Raising a lower bound a few operators at a time: two N–H σ bonds and one empty orbital of ammonia oxide with its N–O bond stretched to 2.25 Å, with one electron added

Ammonia oxide (H₃NO, SMILES [NH3+][O-]), with its N–O bond stretched from 1.35 to 2.25 Å. Bond lengths in Å: N–H3, N–H4 1.04. We keep 4 electrons in 5 localized RHF/6-31G orbitals, and freeze the other 14. Filled in the mean field: 1 = σ(N–H4), 2 = σ(N–H3). Empty: 3 = p(O), 4 = σ*(N–H3), 5 = σ*(N–H4).

Let a_p and b_p remove an up and a down electron from orbital p, and E_pq = a_p†a_q + b_p†b_q. Then H = Σ h_pq E_pq + ½ Σ (pq|rs) (E_pq E_rs − δ_qr E_ps) is defined by these rounded integrals, with h_pq = h_qp and (pq|rs) = (qp|rs) = (rs|pq). Any others are set to zero. That can drop small repulsion integrals, apart from their mean field, which we add to h. With that and the rounding, this H is only a model of the active space. Energies are in millihartree.
h11 = −2478, h22 = −2477, h33 = −829, h44 = −1498, h55 = −1498, h12 = −213, h13 = −25, h14 = −51, h15 = −264, h23 = −25, h24 = −264, h25 = −51, h34 = 1, h35 = 1, h45 = −31
(11|11) = 741, (11|22) = 478, (11|33) = 243, (11|44) = 451, (11|55) = 667, (22|22) = 741, (22|33) = 243, (22|44) = 667, (22|55) = 451, (33|33) = 757, (33|44) = 233, (33|55) = 233, (44|44) = 658, (44|55) = 426, (55|55) = 658
(12|12) = 25, (13|13) = 4, (14|14) = 21, (15|15) = 173, (23|23) = 4, (24|24) = 173, (25|25) = 21, (34|34) = 3, (35|35) = 3, (45|45) = 18
(11|12) = 28, (11|13) = 6, (11|14) = 5, (11|15) = 44, (11|23) = 11, (11|24) = 120, (11|25) = 29, (11|34) = 11, (11|35) = −3, (11|45) = −2, (22|12) = 28, (22|13) = 11, (22|14) = 29, (22|15) = 120, (22|23) = 6, (22|24) = 44, (22|25) = 5, (22|34) = −3, (22|35) = 11, (22|45) = −2, (33|12) = −3, (33|13) = −15, (33|14) = −6, (33|15) = 35, (33|23) = −15, (33|24) = 35, (33|25) = −6, (33|34) = 3, (33|35) = 3, (33|45) = −8, (44|12) = 17, (44|13) = 8, (44|14) = 21, (44|15) = 114, (44|23) = 6, (44|24) = 4, (44|34) = −2, (44|35) = 8, (44|45) = −7, (55|12) = 17, (55|13) = 6, (55|15) = 4, (55|23) = 8, (55|24) = 114, (55|25) = 21, (55|34) = 8, (55|35) = −2, (55|45) = −7
(12|13) = 3, (12|14) = 19, (12|15) = 11, (12|23) = 3, (12|24) = 11, (12|25) = 19, (12|45) = 16, (13|14) = 3, (13|24) = 2, (13|35) = 3, (13|45) = 2, (14|15) = 2, (14|24) = −7, (14|25) = 15, (14|35) = 2, (14|45) = 17, (15|23) = 2, (15|24) = 58, (15|25) = −7, (15|34) = 3, (15|35) = 5, (15|45) = −7, (23|25) = 3, (23|34) = 3, (23|45) = 2, (24|25) = 2, (24|34) = 5, (24|35) = 3, (24|45) = −7, (25|34) = 2, (25|45) = 17

Here we add one electron, and keep the same orbitals and geometry.

E₀ is the lowest energy of this finite-basis H for N↑ = 3 up and N↓ = 2 down electrons. Write u_p = a_p†a_p and d_p = b_p†b_p for the occupations. ⟨H⟩ is linear in the moments, the expectation values of normal-ordered products, which make up the reduced density matrices (RDMs). As H is real, we can take the state to be real, so that a product and its adjoint have the same moment. Minimizing ⟨H⟩ over all values of the moments that meet a chosen set of necessary conditions is a semidefinite program, and gives a lower bound (the variational 2-RDM method, or bootstrap).

The N-representability conditions that we impose are:
- Sum rules: ⟨(N↑ − 3)X⟩ = ⟨(N↓ − 2)X⟩ = 0, where X is 1, a_p†a_q or b_p†b_q.
- Box bounds: a product of occupations has a moment between 0 and 1, and any other moment is within ±0.5.
- ⟨A†A⟩ ≥ 0 for each single operator A that is a product of one or two creators or annihilators.
- The square O†O has ⟨O†O⟩ ≥ 0 for every real combination O of the operators in a chosen basis, so that their moment matrix ⟨A†B⟩ is positive semidefinite. It has a block for each way of changing N↑ and N↓: a†a (with b†b and 1), a†b, b†a, aa, ba, bb, a†a†, a†b†, b†b†, a, b, a† and b†. Complete blocks give the P (pair), Q (hole pair) and G (particle–hole) conditions.

This H is small enough to diagonalize, so we do that first. To make a trial state, we take the main kets of the exact lowest state, and optimize and round their amplitudes. This trial state, which we don't normalize, gives an upper bound. In its kets, pq creates the singlet pair a_p†b_q† + a_q†b_p†, pp creates a_p†b_p†, and a lone p creates a_p†.
ψ = 100|11 22 3⟩ − 10|11 44 3⟩ − 10|22 55 3⟩ − 3|11 22 4⟩ − 3|11 22 5⟩ − 3|11 24 3⟩ − 3|15 22 3⟩ − |11 33 2⟩ − |11 55 3⟩ − |12 44 3⟩ + |12 45 3⟩ − |12 55 3⟩ − |15 24 3⟩ − |22 33 1⟩ − |22 44 3⟩ + |44 55 3⟩
Its energy is U ≈ −6474.690, and its correlation energy, counted from its first ket, is 44. The orbitals hold 1.98, 1.98, 1.00, 0.02 and 0.02 electrons. By the gap we mean U minus the lower bound, and by a gain or loss a rise or fall of the lower bound. We also solve with complete blocks beforehand, and use that bound and E₀ to judge our progress and decide when to stop.

We start with the operators that come nearest to annihilating ψ, those whose ⟨A†A⟩ in ψ is under 0.2 times its average over all states with this number and spin:
Block a†a: all but the constant, u1, u2, u3, a4†a1, a4†a2, a4†a3, a5†a1, a5†a2, a5†a3, d1, d2, b3†b1, b3†b2, b4†b1, b4†b2, b5†b1 and b5†b2
Block a†b: all but a4†b1, a4†b2, a5†b1 and a5†b2
Block b†a: all but b3†a1, b3†a2, b3†a3, b4†a1, b4†a2, b4†a3, b5†a1, b5†a2 and b5†a3
Block aa: all but a2a1, a3a1 and a3a2
Block ba: all but b1a1, b2a1, b1a2, b2a2, b1a3 and b2a3
Block bb: all but b2b1
Block a†a†: all but a4†a5†
Block a†b†: all but a4†b3†, a4†b4†, a4†b5†, a5†b3†, a5†b4† and a5†b5†
Block b†b†: all but b3†b4†, b3†b5† and b4†b5†
Block a: a4, a5
Block b: b3, b4, b5
Block a†: a1†, a2†, a3†
Block b†: b1†, b2†
The bound is then −7345.

At each step we look for single operators or small groups that would rule out the current minimizer, and shortlist them, mainly by cheap estimates that use ψ. We try each candidate by solving again, and keep the one that raises the bound most per operator. Those that we show or work through are picked afterwards: the winner, and a sample that favours large gains and violations. Choices are made before rounding, and ties or very near ties are broken arbitrarily. Gains, losses and computed bounds follow from the rounded gaps, so a very small gain or loss shows as zero. Moments, matrix entries, weights and other diagnostics are each rounded from unrounded values, so they can disagree in the last digits, or show as zero when small. Numbers are computed in floating point unless they are called proved. Proved bounds are rounded outwards, and the windows between them come from the printed numbers, as do percentages. By the minimizer we mean the optimal moments, taken near their analytic centre if they aren't unique.

The dual solution is a certificate: it writes ⟨H⟩ as the bound plus nonnegative terms, such as weighted squares. A term's slack is its value in ψ, so the slacks add up to the gap and show where the bound, or ψ, falls short. In a tight certificate, an operator's square can therefore have a large weight only if the operator nearly annihilates ψ. A certificate's split into squares isn't unique, so squares that we quote in different places can come from different splits.

Step 1. The gap is 870. We try 31 candidates, and show 15.
(a) The minimizer has ⟨d2a1†a5⟩ = −0.5 (−0.03 in ψ; coefficient 240 in ⟨H⟩, counting every term with this moment), ⟨d2⟩ = 1, ⟨u1d2⟩ = 1 and ⟨u5d2⟩ = 0. For O = a1†b2 − 0.4 a5†b2,
⟨O†O⟩ = [⟨d2⟩ − ⟨u1d2⟩] + 0.16[⟨d2⟩ − ⟨u5d2⟩] + 0.8⟨d2a1†a5⟩ = 0.00 + 0.16 − 0.40 = −0.24, against 0.15 in ψ.
Adding a5†b2 would constrain ⟨a1†b2†b4a5⟩, ⟨a2†b2†b5a5⟩, ⟨d2a1†a5⟩, ⟨a1†b2†b5a5⟩ and 9 more, whose box-bound terms have slack 56 + 21 + 9 + 7 + 24 = 117. It gains 198.
(b) The minimizer has ⟨a1†b1†b5a4⟩ = −0.5 (0.00 in ψ; coefficient 4 in ⟨H⟩) and ⟨a1†b1†b5a5⟩ = −0.5 (−0.10 in ψ; coefficient 346 in ⟨H⟩). For A = a1†a4, B = a1†a5 and C = b5†b1,
⟨A†A⟩ = ⟨u4⟩ − ⟨u1u4⟩ = 0
⟨A†B⟩ = ⟨a4†a5⟩ − ⟨u1a4†a5⟩ = 0, ⟨B†B⟩ = ⟨u5⟩ − ⟨u1u5⟩ = 0
⟨A†C⟩ = ⟨a1†b1†b5a4⟩ = −0.5, ⟨B†C⟩ = ⟨a1†b1†b5a5⟩ = −0.5, ⟨C†C⟩ = ⟨d1⟩ − ⟨d1d5⟩ = 1
So O = A + B + 0.7C has ⟨O†O⟩ = −0.91, against 0.36 in ψ.
Adding b5†b1 would constrain ⟨a1†b1†b5a5⟩, ⟨a2†b1†b5a4⟩, ⟨b1†b2†b5b4⟩, ⟨a2†b1†b5a5⟩ and 8 more, whose box-bound terms have slack 139 + 56 + 42 + 7 + 23 = 267. It gains 313.
(c) The minimizer has ⟨a1†a4⟩ = 0.5 (0.00 in ψ; coefficient −102 in ⟨H⟩), ⟨a2†a4⟩ = −0.5 (−0.03 in ψ; coefficient −528 in ⟨H⟩), ⟨u1⟩ = 1, ⟨u2⟩ = 1, ⟨u4⟩ = 0 and ⟨a1†a2⟩ = 0. For O = a4 − 0.4 a1 + 0.4 a2,
⟨O†O⟩ = ⟨u4⟩ + 0.16⟨u1⟩ + 0.16⟨u2⟩ − 0.8⟨a1†a4⟩ + 0.8⟨a2†a4⟩ − 0.32⟨a1†a2⟩ = 0.00 + 0.16 + 0.16 − 0.40 − 0.40 + 0.00 = −0.48, against 0.31 in ψ.
Adding a1 and a2 would constrain ⟨a2†a4⟩, ⟨a1†a5⟩, ⟨a1†a4⟩ and ⟨a2†a5⟩, whose box-bound terms have slack 6 + 6 + 1 + 1 = 14. They gain 70, and separately they gain 35 and 35.
Gains from other candidates: u2, d2 and b5†b1 → 463; a4†a2 → 302; d1 → 210; b4†b2 → 313; b5†b2 → 178; a4†b1 → 198; a4†b2 → 289; a5†b1 → 289; b2a1 → 176; b2b1 → 154; a4†b4† → 284; a5†b5† → 284.
We keep b5†b1, which moves an electron from σ(N–H4) to σ*(N–H4). To see why a1†a5 and b5†b1 go together, note that a1†a5|22 55 3⟩ = b5†b1|11 22 3⟩. These kets have amplitudes −10 and 100 in ψ, so they cancel in a1†a5 + 0.1 b5†b1. Its square averages to 0.0015 in ψ, against 0.011 for a1†a5 alone. The new certificate has b5†b1 in the square of a1†a5 + 0.34 a2†a4 + 0.25 b2†b4 + 0.23 b5†b1 + …, with weight 742, and its cross terms with b5†b1 supply all of the coefficient 346 of ⟨a1†b1†b5a5⟩ in ⟨H⟩.

Step 2. The gap is 557. We try 32 candidates, and show 14.
Slack in each block or other part of the certificate, leaving out any that rounds to zero: box bounds 514, a†a 28, a†b 4, b†a 3, ba 3, a†a† 1, a†b† 4.
(a) The minimizer has ⟨b1†b2†b4b3⟩ = −0.5 (0.00 in ψ; coefficient 4 in ⟨H⟩), ⟨d2⟩ = 1.00, ⟨d3⟩ = 0.00, ⟨d1d3⟩ = 0.00 and ⟨d2d4⟩ = 0. For O = b1†b3 + 0.4 b4†b2,
⟨O†O⟩ = [⟨d3⟩ − ⟨d1d3⟩] + 0.16[⟨d2⟩ − ⟨d2d4⟩] + 0.8⟨b1†b2†b4b3⟩ = 0.00 + 0.16 − 0.40 = −0.24, against 0.16 in ψ.
Adding b4†b2 would constrain ⟨a2†b2†b4a4⟩, ⟨a1†b2†b4a5⟩, ⟨a1†b2†b4a4⟩, ⟨a3†b2†b4a4⟩ and 3 more, whose box-bound terms have slack 139 + 56 + 7 + 5 + 7 = 214. It gains 259.
(b) The minimizer has ⟨a3†b2†b4a4⟩ = −0.5 (0.00 in ψ; coefficient 10 in ⟨H⟩), ⟨a1†b2†b4a4⟩ = 0.5 (0.01 in ψ; coefficient −14 in ⟨H⟩), ⟨d4⟩ = 0.00, ⟨u1d4⟩ = 0.00, ⟨u3d4⟩ = 0.00, ⟨u4d2⟩ = 0.00 and ⟨d4a1†a3⟩ = 0. For O = a1†b4 − a3†b4 + 0.7 a4†b2,
⟨O†O⟩ = [⟨d4⟩ − ⟨u1d4⟩] + [⟨d4⟩ − ⟨u3d4⟩] + 0.49[⟨d2⟩ − ⟨u4d2⟩] + 2⟨d4a1†a3⟩ − 1.4⟨a1†b2†b4a4⟩ + 1.4⟨a3†b2†b4a4⟩ = 0.00 + 0.00 + 0.49 + 0.00 − 0.70 − 0.70 = −0.91, against 0.47 in ψ.
Adding a4†b2 would constrain ⟨a2†b2†b4a4⟩, ⟨a1†b2†b5a4⟩, ⟨a1†b2†b4a4⟩, ⟨a3†b2†b4a4⟩ and 3 more, whose box-bound terms have slack 139 + 15 + 7 + 5 + 7 = 173. It gains 272.
(c) The minimizer has ⟨a1†b2†b3a5⟩ = −0.5 (0.00 in ψ; coefficient 4 in ⟨H⟩), ⟨u1d2⟩ = 0.96, ⟨u4d4⟩ = 0.00, ⟨u5d3⟩ = 0.00 and ⟨a4†b4†b3a5⟩ = 0. For O = b4a4 − b3a5 − 0.8 b2a1,
⟨O†O⟩ = ⟨u4d4⟩ + ⟨u5d3⟩ + 0.64⟨u1d2⟩ − 2⟨a4†b4†b3a5⟩ − 1.6⟨a1†b2†b4a4⟩ + 1.6⟨a1†b2†b3a5⟩ = 0.00 + 0.00 + 0.61 + 0.00 − 0.80 − 0.80 = −0.99, against 0.62 in ψ.
Adding b2a1 would constrain ⟨a1†b2†b4a5⟩, ⟨a1†b2†b5a4⟩, ⟨a1†b2†b4a4⟩, ⟨a1†b2†b5a5⟩ and 2 more, whose box-bound terms have slack 56 + 15 + 7 + 7 + 4 = 89. It gains 159.
Gains from other candidates: u1 → 150; u1, a5†a3 and b4†b2 → 367; u2 → 150; a4†a2 → 248; a5†a2 → 149; d1 → 150; b5†b2 → 94; a5†b2 → 178; b4†a2 → 214; b2a2 → 250; a4†b4† → 268.
We keep a4†b2, which moves an electron from σ(N–H3) to σ*(N–H3) and flips its spin. Note that a2†b4|11 44 3⟩ = −a4†b2|11 22 3⟩. These kets have amplitudes −10 and 100 in ψ, so they cancel in a2†b4 − 0.1 a4†b2. Its square averages to 0.00022 in ψ, against 0.010 for a2†b4 alone. The new certificate has a4†b2 in the square of a2†b4 − 0.21 a4†b4 + 0.19 a2†b2 − 0.19 a4†b2 + …, with weight 931, and its cross terms with a4†b2 supply all of the coefficient 346 of ⟨a2†b2†b4a4⟩ in ⟨H⟩.

Step 3. The gap is 284.5. We try 29 candidates.
Slack by part: box bounds 243, a†a 25, a†b 8, b†a 2, ba 3, a†b† 4.
The off-diagonal moments that lower the minimizer's energy most, relative to ψ, are ⟨d2a1†a5⟩ = −0.5 (−0.03 in ψ; coefficient 240 in ⟨H⟩), ⟨u2a1†a5⟩ = −0.5 (−0.03 in ψ; coefficient 202 in ⟨H⟩), ⟨a1†b2†b4a5⟩ = −0.5 (−0.02 in ψ; coefficient 116 in ⟨H⟩) and ⟨a2†a5⟩ = 0.50 (0.00 in ψ; coefficient −102 in ⟨H⟩).
As a check, we then solve for each operator not yet in block a†a, with these gains: the constant → 50.2; u1 → 50.3; u2 → 50.4; u3 → 50.1; a4†a1 → 84.9; a4†a2 → 64.2; a4†a3 → 13.4; a5†a1 → 157.8; a5†a2 → 118.4; a5†a3 → 46.5; d1 → 50.1; d2 → 50.3; b3†b1 → 9.8; b3†b2 → 6.8; b4†b1 → 46.5; b4†b2 → 70.8; b5†b2 → 26.4.
And for each not yet in block a†b: a4†b1 → 38.3; a5†b1 → 80.3; a5†b2 → 126.4.
And for each not yet in block b†a: b3†a1 → 23.4; b3†a2 → 7.9; b3†a3 → 11.1; b4†a1 → 94.7; b4†a2 → 27.9; b4†a3 → 15.3; b5†a1 → 36.6; b5†a2 → 28.2; b5†a3 → 8.3.
And for each not yet in block aa: a2a1 → 65.2; a3a1 → 33.1; a3a2 → 16.6.
And for each not yet in block ba: b1a1 → 65.1; b2a1 → 75.4; b1a2 → 28.3; b2a2 → 34.7; b1a3 → 14.9; b2a3 → 11.7.
And for each not yet in block a†b†: a4†b3† → 4.8; a4†b4† → 32.5; a4†b5† → 1.2; a5†b3† → 44.8; a5†b4† → 109.4; a5†b5† → 89.9.
The best of these is also the best of our candidates. We keep a5†a1, which moves an electron from σ(N–H4) to σ*(N–H4).

In tables, O combines the new operators, and perhaps some already in the basis, so that its square has a negative average at the minimizer.

Step 4. The gap is 126.7. We try 24 candidates, and show 6.
Off the diagonal, the energy is lowered most by ⟨a2†b2†b4a4⟩ = −0.17 (−0.10 in ψ; coefficient 346 in ⟨H⟩), ⟨a1†b1†b5a5⟩ = −0.16 (−0.10 in ψ; coefficient 346 in ⟨H⟩), ⟨a1†b1†b4a4⟩ = −0.5 (−0.01 in ψ; coefficient 42 in ⟨H⟩) and ⟨a2†b2†b5a5⟩ = −0.5 (−0.01 in ψ; coefficient 42 in ⟨H⟩).
The minimizer has ⟨a2†b2†b3a5⟩ = −0.5 (0.00 in ψ; coefficient 6 in ⟨H⟩) and ⟨a2†b2†b5a5⟩ = −0.5 (−0.01 in ψ; coefficient 42 in ⟨H⟩). For A = b2†b3, B = b2†b5 and C = a5†a2,
⟨A†A⟩ = ⟨d3⟩ − ⟨d2d3⟩ = 0.00
⟨A†B⟩ = ⟨b3†b5⟩ − ⟨d2b3†b5⟩ = 0.00, ⟨B†B⟩ = ⟨d5⟩ − ⟨d2d5⟩ = 0.00
⟨A†C⟩ = ⟨a2†b2†b3a5⟩ = −0.5, ⟨B†C⟩ = ⟨a2†b2†b5a5⟩ = −0.5, ⟨C†C⟩ = ⟨u2⟩ − ⟨u2u5⟩ = 0.94
So O = A + B + 0.8C has ⟨O†O⟩ = −1.0, against 0.61 in ψ.
Adding a5†a2 would constrain ⟨a2†b2†b5a5⟩, ⟨a2†b1†b4a5⟩, ⟨a2†b2†b3a5⟩, ⟨a2†b2†b4a5⟩ and ⟨a2†a3†a5a4⟩, whose box-bound terms have slack 21 + 15 + 3 + 2 + 1 = 42. It gains 40.2.
Other candidates:
add | O | ⟨O†O⟩ | in ψ | gain
b4†b1 | a1†a4 − b2†b3 + 0.8 b4†b1 | −1.0 | 0.61 | 44.5
a4†b1 | a1†b3 + a2†b3 − 0.8 a4†b1 | −1.0 | 0.62 | 37.2
b4†a1 | b1†a4 − 0.4 b4†a1 | −0.25 | 0.15 | 23.5
a4†b4† | a1†b1† + 0.4 a4†b4† | −0.25 | 0.16 | 34.2
a5†b4† | a2†b2† + a3†b1† + 0.7 a5†b4† | −0.92 | 0.49 | 17.5
We keep b4†b1, which moves an electron from σ(N–H4) to σ*(N–H3).

Step 5. The gap is 82.2. We try 29 candidates, and show 8.
Terms with most slack, taking at most one from each block: 42(0.5 + ⟨a2†b2†b5a5⟩) has 21; the square of a1†a5 + 0.98 b2†b4 + 0.97 a2†a4 + 0.79 b1†b5 + … with weight 163 has 20.
Off the diagonal, the energy is lowered most by ⟨a2†b2†b4a4⟩ = −0.17 (−0.10 in ψ; coefficient 346 in ⟨H⟩), ⟨a1†b1†b5a5⟩ = −0.16 (−0.10 in ψ; coefficient 346 in ⟨H⟩), ⟨a2†b2†b5a5⟩ = −0.5 (−0.01 in ψ; coefficient 42 in ⟨H⟩) and ⟨a1†b2†b4a5⟩ = −0.16 (−0.02 in ψ; coefficient 116 in ⟨H⟩).
The minimizer has ⟨u2d2⟩ = 0.938 (0.99 in ψ), ⟨a2†b2†b4a4⟩ = −0.167 (−0.10 in ψ; coefficient 346 in ⟨H⟩), ⟨u2⟩ = 0.969, ⟨u4⟩ = 0.03, ⟨d2⟩ = 0.968, ⟨d4⟩ = 0.03 and ⟨u4d4⟩ = 0.01. For O = a2†b2† + 0.2 a4†b4†,
⟨O†O⟩ = [1 − ⟨u2⟩ − ⟨d2⟩ + ⟨u2d2⟩] + 0.04[1 − ⟨u4⟩ − ⟨d4⟩ + ⟨u4d4⟩] + 0.4⟨a2†b2†b4a4⟩ = 0.001 + 0.038 − 0.067 = −0.028, against 0.010 in ψ.
Adding a4†b4† gains 7.4.
Other candidates:
add | O | ⟨O†O⟩ | in ψ | gain
a4†a2 | a3†a5 + b1†b3 + 0.7 a4†a2 | −0.92 | 0.48 | 16.5
a5†a2 | b2†b3 + b2†b5 + 0.8 a5†a2 | −1.0 | 0.61 | 26.1
b4†b2 | a2†a5 + a3†a5 + 0.7 b4†b2 | −0.92 | 0.49 | 21.3
a5†b2 | a2†b3 + a3†b4 − 0.8 a5†b2 | −1.0 | 0.62 | 34.5
b5†a2 | b2†a5 − 0.4 b5†a2 | −0.25 | 0.15 | 22.5
b2a2 | b3a5 + b5a5 + 0.8 b2a2 | −1.0 | 0.63 | 30.6
a5†b5† | a2†b2† + 0.4 a5†b5† | −0.25 | 0.16 | 29.4
We keep a5†b2, which moves an electron from σ(N–H3) to σ*(N–H4) and flips its spin.

If a square averages to −v at the minimizer, forcing it up to zero should raise the bound by about kv²/2, where k is its stiffness. A new operator often gains more than that, since it allows other squares too. One extra solve gives the stiffness of every square: 1/k = gᵀ(∇²Φ)⁻¹g, where g is the gradient of that average with respect to the independent moments, and Φ = −μ Σ log det is the interior-point solver's barrier, summed over the blocks and scalar inequalities, at the central path's point with μ = gap/200. These estimates can be a poor guide, so we leave them out at steps where box bounds account for much of the gap.

Step 6. The gap is 47.7. We try 29 candidates, and show 11.
(a) The minimizer has ⟨a2†a3†a5a4⟩ = −0.5 (0.00 in ψ; coefficient 2 in ⟨H⟩), ⟨a2†b1†b3a4⟩ = −0.5 (0.00 in ψ; coefficient 4 in ⟨H⟩), ⟨u2⟩ = 0.97, ⟨u5⟩ = 0.03, ⟨d3⟩ = 0.00, ⟨u2u4⟩ = 0.00, ⟨u3u5⟩ = 0.02, ⟨d1d3⟩ = 0.00 and ⟨a3†b3†b1a5⟩ = 0.00. For O = a3†a5 + b1†b3 + 0.7 a4†a2,
⟨O†O⟩ = [⟨u5⟩ − ⟨u3u5⟩] + [⟨d3⟩ − ⟨d1d3⟩] + 0.49[⟨u2⟩ − ⟨u2u4⟩] + 2⟨a3†b3†b1a5⟩ + 1.4⟨a2†a3†a5a4⟩ + 1.4⟨a2†b1†b3a4⟩ = 0.01 + 0.00 + 0.48 + 0.00 − 0.70 − 0.70 = −0.91, against 0.48 in ψ.
Adding a4†a2 would give the enlarged matrix the lowest eigenvalue −0.40, whose eigenvector's square has stiffness 52, which suggests a gain of 4.2. It gains 12.6.
(b) The minimizer has ⟨a3†b1†b3a5⟩ = −0.5 (0.00 in ψ; coefficient 6 in ⟨H⟩), ⟨u3⟩ = 0.99, ⟨d1⟩ = 0.97, ⟨u3d1⟩ = 0.97 and ⟨u5d3⟩ = 0.00. For O = a3†b1† + 0.4 a5†b3†,
⟨O†O⟩ = [1 − ⟨u3⟩ − ⟨d1⟩ + ⟨u3d1⟩] + 0.16[1 − ⟨u5⟩ − ⟨d3⟩ + ⟨u5d3⟩] + 0.8⟨a3†b1†b3a5⟩ = 0.01 + 0.16 − 0.40 = −0.23, against 0.16 in ψ.
Adding a5†b3† would give eigenvalue −0.21 and stiffness 300, so we expect 6.6. It gains 2.8.
(c) The minimizer has ⟨a1†b1†b3a4⟩ = −0.5 (0.00 in ψ; coefficient 6 in ⟨H⟩), ⟨u1⟩ = 0.98, ⟨u4⟩ = 0.03, ⟨u1d1⟩ = 0.95 and ⟨u4d3⟩ = 0.00. For O = a1†b1† + 0.4 a4†b3†,
⟨O†O⟩ = [1 − ⟨u1⟩ − ⟨d1⟩ + ⟨u1d1⟩] + 0.16[1 − ⟨u4⟩ − ⟨d3⟩ + ⟨u4d3⟩] + 0.8⟨a1†b1†b3a4⟩ = 0.00 + 0.16 − 0.40 = −0.24, against 0.17 in ψ.
Adding a4†b3† would give eigenvalue −0.37 and stiffness 150, so we expect 10. It gains 4.7.
Gains from other candidates: b3†b1 → 7.6; b4†b2 → 10.6; a4†b1 → 8.9; a5†b1 → 7.9; b3†a2 → 2.0; b1a1 → 7.5; b2a2 → 2.2; a4†b4† → 3.8.
We keep a4†a2, which moves an electron from σ(N–H3) to σ*(N–H3). Note that b2†b4|11 44 3⟩ = a4†a2|11 22 3⟩. These kets have amplitudes −10 and 100 in ψ, so they cancel in b2†b4 + 0.1 a4†a2. Its square averages to 0.0015 in ψ, against 0.011 for b2†b4 alone. The new certificate has a4†a2 in the square of b2†b4 + 0.66 b1†b5 + 0.48 a1†a5 + 0.18 a4†a2 + …, with weight 296, and its cross terms with a4†a2 supply 72 of the coefficient 116 of ⟨a2†b1†b5a4⟩ in ⟨H⟩.

Step 7. The gap is 35.1. We try 25 candidates, and show 10.
Slack by part: box bounds 6.0, a†a 15.6, a†b 8.3, b†a 1.2, ba 1.7, bb 0.3, a†a† 0.6, a†b† 1.4.
Terms with most slack: the square of a1†a5 + 0.91 b1†b5 + 0.85 b2†b4 + 0.41 a2†a4 + … with weight 235 has 8; the square of a2†b4 − 0.46 a1†b4 − 0.45 a2†b5 − 0.35 a1†b2 + … with weight 270 has 3.8.
(a) The minimizer has ⟨a3†b1†b3a5⟩ = −0.5 (0.00 in ψ; coefficient 6 in ⟨H⟩), ⟨u5⟩ = 0.03, ⟨d1⟩ = 0.97, ⟨u3u5⟩ = 0.02 and ⟨d1d3⟩ = 0.00. For O = a3†a5 + 0.4 b3†b1,
⟨O†O⟩ = [⟨u5⟩ − ⟨u3u5⟩] + 0.16[⟨d1⟩ − ⟨d1d3⟩] + 0.8⟨a3†b1†b3a5⟩ = 0.01 + 0.16 − 0.40 = −0.23, against 0.16 in ψ.
Adding b3†b1 would give eigenvalue −0.37 and stiffness 310, so we expect 21. It gains 5.6.
(b) The minimizer has ⟨d3⟩ = 0.00, ⟨u3d3⟩ = 0.00 and ⟨u5d1⟩ = 0.01. For O = a3†b3 − 0.4 a5†b1,
⟨O†O⟩ = [⟨d3⟩ − ⟨u3d3⟩] + 0.16[⟨d1⟩ − ⟨u5d1⟩] + 0.8⟨a3†b1†b3a5⟩ = 0.00 + 0.15 − 0.40 = −0.25, against 0.16 in ψ.
Adding a5†b1 would give eigenvalue −0.24 and stiffness 410, so we expect 12. It gains 8.4.
(c) The minimizer has ⟨a1†b1†b3a4⟩ = −0.5 (0.00 in ψ; coefficient 6 in ⟨H⟩), ⟨u1d1⟩ = 0.96 and ⟨u4d3⟩ = 0.00. For O = b3a4 + 0.4 b1a1,
⟨O†O⟩ = ⟨u4d3⟩ + 0.16⟨u1d1⟩ + 0.8⟨a1†b1†b3a4⟩ = 0.00 + 0.15 − 0.40 = −0.25, against 0.16 in ψ.
Adding b1a1 would give eigenvalue −0.24 and stiffness 410, so we expect 12. It gains 7.3.
Gains from other candidates: u3 → 5.0; a5†a2 → 1.0; b3†a1 → 2.9; b3†a3 → 2.3; a4†b3† → 2.9; a4†b4† → 4.8; a5†b5† → 7.0.
We keep a5†b1, which moves an electron from σ(N–H4) to σ*(N–H4) and flips its spin. Note that a1†b5|22 55 3⟩ = −a5†b1|11 22 3⟩. These kets have amplitudes −10 and 100 in ψ, so they cancel in a1†b5 − 0.1 a5†b1. Its square averages to 0.00022 in ψ, against 0.010 for a1†b5 alone. The new certificate has a5†b1 in the square of a1†b5 + 0.26 a1†b1 − 0.22 a5†b5 − 0.17 a5†b1 + …, with weight 405, and its cross terms with a5†b1 supply 135 of the coefficient 346 of ⟨a1†b1†b5a5⟩ in ⟨H⟩.

Step 8. The gap is 26.68. We try 24 candidates, and show 6.
Off the diagonal, the energy is lowered most by ⟨a2†b2†b4a4⟩ = −0.14 (−0.10 in ψ; coefficient 346 in ⟨H⟩), ⟨a1†b1†b5a5⟩ = −0.132 (−0.098 in ψ; coefficient 346 in ⟨H⟩) and ⟨u2b1†b5⟩ = −0.048 (−0.026 in ψ; coefficient 240 in ⟨H⟩).
add | lowest eigenvector of the enlarged matrix | eigenvalue −v | eigenvector's square in ψ | k | kv²/2 | gain
1 | 0.5 b2†b4 + 0.5 b1†b5 + 0.4 a1†a5 + 0.1 + … | −0.010 | 0.0093 | 22000 | 1.1 | 3.06
a4†a1 | 0.9 b1†b3 + 0.4 a4†a1 + 0.2 b1†b4 + 0.06 a4†a5 + … | −0.22 | 0.15 | 530 | 13 | 4.39
b3†b1 | 0.9 a1†a4 + 0.4 b3†b1 + 0.08 b4†b1 + 0.08 b3†b5 + … | −0.21 | 0.15 | 540 | 12 | 2.96
a4†b1 | 0.9 a1†b3 − 0.4 a4†b1 + 0.2 a1†b4 + 0.1 a2†b5 + … | −0.23 | 0.15 | 540 | 14 | 7.35
b3†a1 | 0.9 b1†a4 − 0.4 b3†a1 − 0.06 b3†a5 − 0.03 b2†a1 + … | −0.21 | 0.15 | 530 | 12 | 2.92
b1a1 | 0.9 b3a4 + 0.4 b1a1 + 0.2 b5a5 + 0.2 b4a4 + … | −0.23 | 0.14 | 530 | 14 | 6.15
We keep a4†b1, which moves an electron from σ(N–H4) to σ*(N–H3) and flips its spin.

Step 9. The gap is 19.33. We try 30 candidates, and show 8.
Slack by part: a†a 6.8, a†b 8.0, b†a 1.8, ba 1.3, bb 0.2, a†a† 0.3, a†b† 0.9.
Terms with most slack: the square of b2†b4 + 0.78 a1†a5 + 0.58 b1†b5 + 0.3 a2†a4 + … with weight 269 has 4.6; the square of a1†b2 + 0.93 a5†b4 − 0.71 a1†b4 − 0.24 a2†b5 + … with weight 154 has 2.4.
(a) The minimizer has ⟨a1†b1†b5a5⟩ = −0.129 (−0.098 in ψ; coefficient 346 in ⟨H⟩), ⟨u5d5⟩ = 0.006 (0.010 in ψ) and ⟨u1d1⟩ = 0.96. For O = b5a5 + 0.1 b1a1,
⟨O†O⟩ = ⟨u5d5⟩ + 0.01⟨u1d1⟩ + 0.2⟨a1†b1†b5a5⟩ = 0.0060 + 0.0096 − 0.0258 = −0.0102, against 0.0003 in ψ.
Adding b1a1 would give eigenvalue −0.013 and stiffness 16000, so we expect 1.4. It gains 1.53.
(b) The minimizer has ⟨u2d2⟩ = 0.963 (0.987 in ψ), ⟨u2⟩ = 0.981, ⟨u4⟩ = 0.02, ⟨d2⟩ = 0.976, ⟨d4⟩ = 0.02, ⟨u4d4⟩ = 0.01 and ⟨a2†b2†b4a4⟩ = −0.130. For O = a2†b2† + 0.1 a4†b4†,
⟨O†O⟩ = [1 − ⟨u2⟩ − ⟨d2⟩ + ⟨u2d2⟩] + 0.01[1 − ⟨u4⟩ − ⟨d4⟩ + ⟨u4d4⟩] + 0.2⟨a2†b2†b4a4⟩ = 0.0060 + 0.0097 − 0.0260 = −0.0103, against 0.0001 in ψ.
Adding a4†b4† would give eigenvalue −0.015 and stiffness 23000, so we expect 2.6. It gains 2.95.
(c) The minimizer has ⟨u4⟩ = 0.022 (0.012 in ψ) and ⟨u2u3⟩ = 0.975 (0.987 in ψ). For A = a3†a4†, B = a2†a3† and C = a4†a5†,
⟨A†A⟩ = 1 − ⟨u3⟩ − ⟨u4⟩ + ⟨u3u4⟩ = 0.0010
⟨A†B⟩ = ⟨a2†a4⟩ − ⟨u3a2†a4⟩ = −0.0011, ⟨B†B⟩ = 1 − ⟨u2⟩ − ⟨u3⟩ + ⟨u2u3⟩ = 0.0013
⟨A†C⟩ = ⟨a3†a5⟩ − ⟨u4a3†a5⟩ = −0.042, ⟨B†C⟩ = ⟨a2†a3†a5a4⟩ = −0.022, ⟨C†C⟩ = 1 − ⟨u4⟩ − ⟨u5⟩ + ⟨u4u5⟩ = 0.96
So O = A + 0.7B + 0.06C has ⟨O†O⟩ = −0.0033, against 0.00088 in ψ.
Adding a4†a5† would give eigenvalue −0.0039 and stiffness 12000, so we expect 0.09. It gains 0.35.
Gains from other candidates: the constant → 2.56; u1 → 2.68; u2 and b4†b2 → 4.97; a5†a3 → 0.09; b4†a2 → 0.05.
We keep a4†b4†, which puts a pair into σ*(N–H3). Note that a2†b2†|11 44 3⟩ = a4†b4†|11 22 3⟩. These kets have amplitudes −10 and 100 in ψ, so they cancel in a2†b2† + 0.1 a4†b4†. Its square averages to 0.00013 in ψ, against 0.010 for a2†b2† alone. The new certificate has a4†b4† in the square of a2†b2† − 0.42 a4†b2† − 0.16 a2†b4† + 0.15 a4†b4† + …, with weight 333, and its cross terms with a4†b4† supply 101 of the coefficient 346 of ⟨a2†b2†b4a4⟩ in ⟨H⟩.

Step 10. The gap is 16.38. We try 28 candidates, and show 14.
(a) The minimizer has ⟨a2†b1†b5a4⟩ = −0.06 (−0.02 in ψ; coefficient 116 in ⟨H⟩) and ⟨d2b1†b5⟩ = −0.053 (−0.026 in ψ; coefficient 202 in ⟨H⟩). For A = b1†b5, B = a5†a1, C = a4†a2 and D = d2,
⟨A†A⟩ = ⟨d5⟩ − ⟨d1d5⟩ = 0.0181
⟨A†B⟩ = ⟨a1†b1†b5a5⟩ = −0.114, ⟨B†B⟩ = ⟨u1⟩ − ⟨u1u5⟩ = 0.98
⟨A†C⟩ = ⟨a2†b1†b5a4⟩ = −0.065, ⟨B†C⟩ = −⟨a1†a4†a5a2⟩ = 0.01, ⟨C†C⟩ = ⟨u2⟩ − ⟨u2u4⟩ = 0.98
⟨A†D⟩ = ⟨d2b1†b5⟩ = −0.053, ⟨B†D⟩ = ⟨d2a1†a5⟩ = −0.04, ⟨C†D⟩ = ⟨d2a2†a4⟩ = −0.03, ⟨D†D⟩ = ⟨d2⟩ = 0.98
So O = A + 0.1B + 0.07C + 0.06D has ⟨O†O⟩ = −0.0026, against 0.0036 in ψ.
Adding d2 would give eigenvalue −0.014 and stiffness 15000, so we expect 1.5. It gains 3.45.
(b) The minimizer has ⟨a1†a5⟩ = −0.036 (−0.025 in ψ; coefficient −528 in ⟨H⟩) and ⟨u5⟩ = 0.020 (0.012 in ψ). For A = a3†a5†, B = a1†a3† and C = a4†a5†,
⟨A†A⟩ = 1 − ⟨u3⟩ − ⟨u5⟩ + ⟨u3u5⟩ = 0.0015
⟨A†B⟩ = ⟨a1†a5⟩ − ⟨u3a1†a5⟩ = −0.0021, ⟨B†B⟩ = 1 − ⟨u1⟩ − ⟨u3⟩ + ⟨u1u3⟩ = 0.003
⟨A†C⟩ = −⟨a3†a4⟩ + ⟨u5a3†a4⟩ = 0.059, ⟨B†C⟩ = ⟨a1†a3†a5a4⟩ = 0.035, ⟨C†C⟩ = 1 − ⟨u4⟩ − ⟨u5⟩ + ⟨u4u5⟩ = 0.97
So O = A + 0.6B − 0.1C has ⟨O†O⟩ = −0.0062, against 0.0048 in ψ.
Adding a4†a5† would give eigenvalue −0.0078 and stiffness 8300, so we expect 0.25. It gains 0.65.
Gains from other candidates: the constant → 3.14; u1 → 3.08; u2 → 3.41; u3 → 2.93; d1 → 2.86; d1 and b4†b2 → 5.34; b4†a2, b5†a1 and b5†a2 → 0.82; b5†a2 → 0.33; b2a2 → 1.47; b2b1 → 0.11; a5†b3† → 0.07; a5†b5† → 2.43.
We keep d2, which counts the down electrons in σ(N–H3).

Step 11. The gap is 12.93. We try 27 candidates, and show 9.
Terms with most slack: the square of a5†b4 + 0.99 a1†b2 − 0.23 a4†b5 − 0.17 a1†b1 + … with weight 150 has 2.6; the square of b1†b5 + 0.87 b2†b4 + 0.84 a1†a5 + 0.25 b4†b3 + … with weight 282 has 2.2; the square of a2†b4† − 0.6 a2†b2† + 0.31 a4†b2† + 0.22 a1†b5† + … with weight 340 has 0.7.
(a) The minimizer has ⟨u4d5⟩ = 0.017 (0.001 in ψ), ⟨u1⟩ = 0.984, ⟨u4⟩ = 0.021, ⟨d2⟩ = 0.980, ⟨d5⟩ = 0.018, ⟨u1u4⟩ = 0.017, ⟨u1d2⟩ = 0.976, ⟨u1d5⟩ = 0.003, ⟨u4d2⟩ = 0.001 and ⟨d2d5⟩ = 0.014. For O = u4 − d5 − 0.9 u1 + 0.9 d2,
⟨O†O⟩ = ⟨u4⟩ + ⟨d5⟩ + 0.81⟨u1⟩ + 0.81⟨d2⟩ − 2⟨u4d5⟩ − 1.8⟨u1u4⟩ + 1.8⟨u4d2⟩ + 1.8⟨u1d5⟩ − 1.8⟨d2d5⟩ − 1.62⟨u1d2⟩ = 1.630 (diagonal) − 1.664 (cross terms) = −0.034, against 0.0061 in ψ.
Adding u1 would give eigenvalue −0.013 and stiffness 23000, so we expect 1.9. It gains 4.51.
(b) The minimizer has ⟨u1d1⟩ = 0.973 (0.987 in ψ). For A = a1†b1† and B = a5†b5†,
⟨A†A⟩ = 1 − ⟨u1⟩ − ⟨d1⟩ + ⟨u1d1⟩ = 0.0070
⟨A†B⟩ = ⟨a1†b1†b5a5⟩ = −0.117, ⟨B†B⟩ = 1 − ⟨u5⟩ − ⟨d5⟩ + ⟨u5d5⟩ = 0.97
So O = A + 0.1B has ⟨O†O⟩ = −0.0067, against 0.00013 in ψ.
Adding a5†b5† would give eigenvalue −0.013 and stiffness 19000, so we expect 1.6. It gains 2.23.
Gains from other candidates: the constant → 3.36; u3 → 1.11; a4†a3 → 0.16; d1 → 3.36; b5†a2 → 0.18; b2a2 → 2.50; a4†b5† → 0.08.
We keep u1, which counts the up electrons in σ(N–H4).

Step 12. The gap is 8.42. We try 27 candidates, and show 6.
Slack by part: a†a 4.0, a†b 2.2, b†a 0.1, ba 0.6, bb 0.1, a†a† 0.3, a†b† 1.1.
Off the diagonal, the energy is lowered most by ⟨a2†b2†b4a4⟩ = −0.107 (−0.098 in ψ; coefficient 346 in ⟨H⟩), ⟨a2†b2†b5a5⟩ = −0.06 (−0.01 in ψ; coefficient 42 in ⟨H⟩), ⟨a1†b2†b4a5⟩ = −0.037 (−0.020 in ψ; coefficient 116 in ⟨H⟩) and ⟨b1†b2†b5b4⟩ = 0.033 (0.010 in ψ; coefficient −86 in ⟨H⟩).
add | eigenvector | −v | in ψ | k | kv²/2 | gain
a5†a3 | 0.4 a5†a4 + 0.4 b2†b5 + 0.3 b2†b4 + 0.04 a5†a3 + … | −0.0010 | 0.0032 | 31000 | 0.02 | 0.11
b3†b2 | 0.5 a3†a4 + 0.4 b1†b2 + 0.3 b5†b4 + 0.03 b3†b2 + … | −0.00041 | 0.0027 | 24000 | <0.01 | 0.03
b4†b2 | 0.7 a2†a4 + 0.5 a1†a5 + 0.4 b1†b5 + 0.1 b4†b2 + … | −0.0091 | 0.0014 | 35000 | 1.4 | 2.73
b1a3 | 0.8 b3a3 − 0.4 b1a5 + 0.2 b3a4 − 0.04 b1a3 + … | −0.00087 | 0.00091 | 50000 | 0.02 | 0.16
a4†a5† | 0.8 a3†a5† − 0.4 a3†a4† + 0.3 a1†a3† − 0.05 a4†a5† + … | −0.0022 | 0.00034 | 24000 | 0.06 | 0.15
a5†b5† | 0.7 a2†b2† + 0.6 a1†b1† − 0.1 a5†b1† + 0.1 a5†b5† + … | −0.010 | 0.0022 | 21000 | 1.1 | 1.27
We keep b4†b2, which moves an electron from σ(N–H3) to σ*(N–H3).

Step 13. The gap is 5.69. We try 29 candidates, and show 10.
Slack by part: a†a 2.1, a†b 2.0, b†a 0.1, ba 0.6, bb 0.1, a†a† 0.2, a†b† 0.6.
Terms with most slack: the square of a2†b5 + 0.78 a1†b4 + 0.34 a3†b2 + 0.27 a5†b3 + … with weight 180 has 1.1; the square of d4 + 0.97 d2 − 0.94 u1 − 0.78 u5 + … with weight 116 has 0.8; the square of b3a3 + 0.46 b5a1 − 0.4 b5a2 − 0.34 b4a2 + … with weight 195 has 0.35.
(a) The minimizer has ⟨a2†b2†b5a5⟩ = −0.07 (−0.01 in ψ; coefficient 42 in ⟨H⟩). For A = a2†b2†, B = a1†b1†, C = a5†b5† and D = a4†b4†,
⟨A†A⟩ = 1 − ⟨u2⟩ − ⟨d2⟩ + ⟨u2d2⟩ = 0.011
⟨A†B⟩ = ⟨a1†b1†b2a2⟩ = 0.0030, ⟨B†B⟩ = 1 − ⟨u1⟩ − ⟨d1⟩ + ⟨u1d1⟩ = 0.011
⟨A†C⟩ = ⟨a2†b2†b5a5⟩ = −0.067, ⟨B†C⟩ = ⟨a1†b1†b5a5⟩ = −0.105, ⟨C†C⟩ = 1 − ⟨u5⟩ − ⟨d5⟩ + ⟨u5d5⟩ = 0.98
⟨A†D⟩ = ⟨a2†b2†b4a4⟩ = −0.103, ⟨B†D⟩ = ⟨a1†b1†b4a4⟩ = −0.043, ⟨C†D⟩ = ⟨a4†b4†b5a5⟩ = 0.00, ⟨D†D⟩ = 1 − ⟨u4⟩ − ⟨d4⟩ + ⟨u4d4⟩ = 0.98
So O = A + 0.9B + 0.2C + 0.1D has ⟨O†O⟩ = −0.019, against 0.010 in ψ.
Adding a5†b5† would give eigenvalue −0.012 and stiffness 21000, so we expect 1.5. It gains 1.61.
(b) The minimizer has ⟨a2†b2†b5a5⟩ = −0.067 (−0.01 in ψ; coefficient 42 in ⟨H⟩), ⟨u1d1⟩ = 0.98, ⟨u2d2⟩ = 0.99, ⟨u5d5⟩ = 0.0114, ⟨a1†b1†b2a2⟩ = 0.00 and ⟨a1†b1†b5a5⟩ = −0.105. For O = b5a5 + 0.1 b1a1 + 0.07 b2a2,
⟨O†O⟩ = ⟨u5d5⟩ + 0.01⟨u1d1⟩ + 0.0049⟨u2d2⟩ + 0.2⟨a1†b1†b5a5⟩ + 0.14⟨a2†b2†b5a5⟩ + 0.014⟨a1†b1†b2a2⟩ = 0.0114 + 0.0098 + 0.0049 − 0.0210 − 0.0094 + 0.0000 = −0.0043, against 0.0038 in ψ.
Adding b1a1 and b2a2 would give eigenvalue −0.017 and stiffness 14000, so we expect 2.0. They gain 2.07, and separately they gain 0.32 and 0.90.
Gains from other candidates: u2 → 0.43; u3 → 0.45; a4†a1 → 0.15; b4†a2 → 0.15; b4†a2 and b5†a1 → 0.30; b1a1 → 0.32; b2a2 → 0.90; a4†b3† → 0.02.
We keep a5†b5†, which puts a pair into σ*(N–H4). The new certificate has a5†b5† in the square of a1†b1† + 0.84 a2†b2† − 0.2 a3†b5† + 0.13 a5†b5† + …, with weight 163, and its cross terms with a5†b5† supply 37 of the coefficient 42 of ⟨a2†b2†b5a5⟩ in ⟨H⟩.

Step 14. The gap is 4.08. We try 26 candidates, and show 6.
Slack by part: a†a 2.45, a†b 0.82, b†a 0.02, ba 0.24, bb 0.07, a†a† 0.22, a†b† 0.26.
Off the diagonal, the energy is lowered most by ⟨a1†b2†b4a5⟩ = −0.030 (−0.020 in ψ; coefficient 116 in ⟨H⟩), ⟨a2†b1†b5a4⟩ = −0.026 (−0.020 in ψ; coefficient 116 in ⟨H⟩) and ⟨b2†b5⟩ = 0.007 (0.000 in ψ; coefficient −102 in ⟨H⟩).
add | eigenvector | −v | in ψ | k | kv²/2 | gain
u3 | 0.4 d4 − 0.4 u3 + 0.3 d5 + 0.3 d2 + … | −0.0016 | 0.0011 | 93000 | 0.12 | 0.40
b1a1 | 0.8 b5a5 + 0.5 b4a4 + 0.2 b5a1 + 0.1 b1a1 + … | −0.0036 | 0.0034 | 28000 | 0.18 | 0.23
b1a1, b2a2 | 0.7 b4a4 + 0.6 b5a5 + 0.1 b5a1 + 0.1 b4a2 + … | −0.010 | 0.0006 | 19000 | 1.0 | 0.93
b2a2 | 0.9 b4a4 + 0.4 b5a5 + 0.2 b4a2 + 0.1 b2a2 + … | −0.0050 | 0.0022 | 29000 | 0.36 | 0.44
b2b1 | 0.8 b3b1 − 0.6 b3b2 − 0.2 b4b3 − 0.03 b2b1 + … | −0.00072 | 0.00034 | 200000 | 0.05 | 0.07
a5†b4† | 0.5 a1†b2† + 0.4 a2†b1† + 0.4 a3†b1† + 0.04 a5†b4† + … | −0.00058 | 0.00081 | 79000 | 0.01 | 0.03
We keep b1a1 and b2a2.

Step 15. The gap is 3.15. We try 27 candidates, and show 10.
Terms with most slack: the square of d2 − 0.99 u1 + 0.8 d4 + 0.74 d3 + … with weight 186 has 0.7; the square of a1†b5 + 0.91 a2†b4 + 0.5 a4†b3 + 0.5 a3†b1 + … with weight 123 has 0.26.
add | eigenvector | −v | in ψ | k | kv²/2 | gain
u2 | 0.5 u2 + 0.5 b1†b5 + 0.4 a1†a5 − 0.3 u5 + … | −0.0012 | 0.0010 | 130000 | 0.09 | 0.20
u2, u3, d1 | 0.4 u2 + 0.4 d4 − 0.3 u3 + 0.3 b1†b5 + … | −0.0021 | 0.0011 | 57000 | 0.13 | 0.40
u3 | 0.4 u3 − 0.4 d4 − 0.3 d5 − 0.3 a1†a5 + … | −0.0013 | 0.0013 | 110000 | 0.09 | 0.25
b4†a2 | 0.8 b2†a4 + 0.4 b1†a5 − 0.3 b1†a1 − 0.09 b4†a2 + … | −0.0035 | 0.0022 | 22000 | 0.13 | 0.19
b4†a2, b5†a1 | 0.7 b1†a5 + 0.7 b2†a4 − 0.1 b5†a5 − 0.09 b4†a2 + … | −0.0085 | 0.00038 | 13000 | 0.47 | 0.48
b5†a1 | 0.8 b1†a5 + 0.5 b2†a4 − 0.3 b2†a2 − 0.09 b5†a1 + … | −0.0032 | 0.0020 | 22000 | 0.11 | 0.15
b2a1, b1a2 | 0.5 b4a4 − 0.5 b4a5 + 0.4 b5a5 − 0.4 b5a4 + … | −0.0015 | 0.0011 | 87000 | 0.10 | 0.17
b1a2 | 0.4 b4a2 + 0.4 b4a4 + 0.4 b5a5 − 0.03 b1a2 + … | −0.00039 | 0.00084 | 160000 | 0.01 | 0.04
b2b1 | 0.7 b3b1 − 0.6 b3b2 − 0.2 b4b3 − 0.03 b2b1 + … | −0.00053 | 0.00021 | 210000 | 0.03 | 0.04
a4†b3† | 0.6 a3†b1† − 0.4 a4†b2† − 0.3 a1†b1† − 0.03 a4†b3† + … | −0.00022 | 0.00062 | 59000 | <0.01 | 0.01
We keep u3, which counts the up electrons in p(O).

Step 16. The gap is 2.896. We try 29 candidates, and show 7.
Slack by part: a†a 1.80, a†b 0.57, b†a 0.03, ba 0.22, bb 0.02, a†a† 0.16, a†b† 0.10.
Off the diagonal, the energy is lowered most by ⟨a1†b2†b4a5⟩ = −0.029 (−0.020 in ψ; coefficient 116 in ⟨H⟩), ⟨a2†b1†b5a4⟩ = −0.028 (−0.020 in ψ; coefficient 116 in ⟨H⟩), ⟨a2†a4⟩ = −0.0235 (−0.0254 in ψ; coefficient −528 in ⟨H⟩) and ⟨b2†b5⟩ = 0.009 (0.000 in ψ; coefficient −102 in ⟨H⟩).
add | eigenvector | −v | in ψ | k | kv²/2 | gain
a4†a3 | 0.5 b2†b3 − 0.4 b1†b3 + 0.3 b2†b5 + 0.04 a4†a3 + … | −0.00057 | 0.0016 | 42000 | 0.007 | 0.033
b4†a2 | 0.8 b2†a4 + 0.4 b1†a5 − 0.3 b1†a1 − 0.09 b4†a2 + … | −0.0030 | 0.0020 | 21000 | 0.095 | 0.157
b4†a2, b5†a1 | 0.7 b2†a4 + 0.7 b1†a5 − 0.1 b5†a5 − 0.09 b4†a4 + … | −0.0080 | 0.00034 | 13000 | 0.42 | 0.455
b2a1, b1a2 | 0.5 b4a5 − 0.4 b4a4 + 0.4 b5a4 − 0.4 b5a5 + … | −0.0012 | 0.00093 | 99000 | 0.071 | 0.142
a4†a5† | 0.9 a3†a5† + 0.4 a1†a3† − 0.2 a2†a3† − 0.03 a4†a5† + … | −0.00035 | 0.000032 | 55000 | 0.003 | 0.007
a4†b5†, a5†b4† | 0.7 a1†b2† + 0.6 a2†b1† + 0.2 a3†b1† + 0.2 a3†b2† + … | −0.00057 | 0.00081 | 92000 | 0.015 | 0.039
a5†b3† | 0.5 a3†b1† + 0.5 a2†b2† + 0.4 a5†b1† + 0.03 a5†b3† + … | −0.00024 | 0.00078 | 81000 | 0.002 | 0.010
We keep b4†a2 and b5†a1.

Steps 17 and 18, showing only what we keep:
step | gap | add | O | ⟨O†O⟩ | in ψ | gain
17 | 2.441 | a4†a1 | b2†b4 + 0.8 a3†a1 + 0.2 b3†b5 + 0.1 a4†a2 − 0.04 a4†a1 + 0.03 u3 | −0.00020 | 0.00071 | 0.110
18 | 2.331 | a5†a2 | b1†b5 + 0.8 a3†a2 + 0.2 b3†b4 + 0.1 a5†a1 − 0.04 a5†a2 + 0.03 u3 | −0.00028 | 0.00071 | 0.098

With 20 operators added, the bound is −6476.923 and the gap is 2.233. We stop here to keep the program small.

To judge what completing one block would gain, we can add up kv²/2 over the negative eigenvectors that it would have at the last minimizer:
block | lowest eigenvalue | Σ kv²/2 | gain
a†a | −0.0011 | 0.11 | 0.368
b†a | −0.0015 | 0.072 | 0.158
aa | 0.0003 | 0 | 0.000
ba | −0.0010 | 0.076 | 0.263
bb | −0.00031 | 0.007 | 0.013
a†a† | −0.00038 | 0.004 | 0.010
a†b† | −0.00078 | 0.042 | 0.095
b†b† | 0.0004 | 0 | 0.000
Completing every block, which gives all of P, Q and G, would leave a gap of 1.666. Adding the T1 and T2 conditions as well, ⟨O†O + OO†⟩ ≥ 0 for every cubic O, would leave 0.724.

To see which of the first 17 choices still matter, we take each out of the final basis in turn:
operators | gain when added | loss if removed now
b5†b1 | 313 | 5.33
a4†b2 | 272 | 5.29
a5†a1 | 157.8 | 3.28
b4†b1 | 44.5 | 0.084
a5†b2 | 34.5 | 0.176
a4†a2 | 12.6 | 3.27
a5†b1 | 8.4 | 3.27
a4†b1 | 7.35 | 0.124
a4†b4† | 2.95 | 0.499
d2 | 3.45 | 0.90
u1 | 4.51 | 0.89
b4†b2 | 2.73 | 3.34
a5†b5† | 1.61 | 0.528
b1a1, b2a2 | 0.93 | 0.91
u3 | 0.25 | 0.204
b4†a2, b5†a1 | 0.455 | 0.519
a4†a1 | 0.110 | 0.107

The sum-of-squares certificate for the conditions that we chose, rounded to rational numbers and verified in exact arithmetic, proves E₀ ≥ −6476.923. These are some of its main squares:
weight | operator | slack
613 | b2†b4 + 0.54 a2†a4 − 0.2 d4 + 0.15 b1†b5 + … | 0.19
555 | b1†b5 + 0.63 a1†a5 + 0.23 d2 + 0.23 d4 + … | 0.21
375 | a2†a4 + 0.18 a1†a5 + 0.13 u1 − 0.13 d4 + … | 0.09
334 | d2 + 0.99 d4 − 0.7 u1 − 0.57 u5 + … | 0.66
264 | a1†a5 − 0.18 b5†b3 + 0.14 u1 − 0.11 u3 + … | 0.10
228 | a1†b5 − 0.41 a5†b3 + 0.17 a2†b4 − 0.15 a3†b1 + … | 0.04
Since b2†b4 puts an electron into the nearly full σ(N–H3), it nearly annihilates ψ, and its square averages to only 0.011 there.

With the trial state, we have proved −6476.923 ≤ E₀ ≤ −6474.689, a window of 2.234, or 5.1% of ψ's correlation energy. Our earlier diagonalization gave E₀ ≈ −6475.413, so the lower bound is off by 1.510 and the upper by 0.724.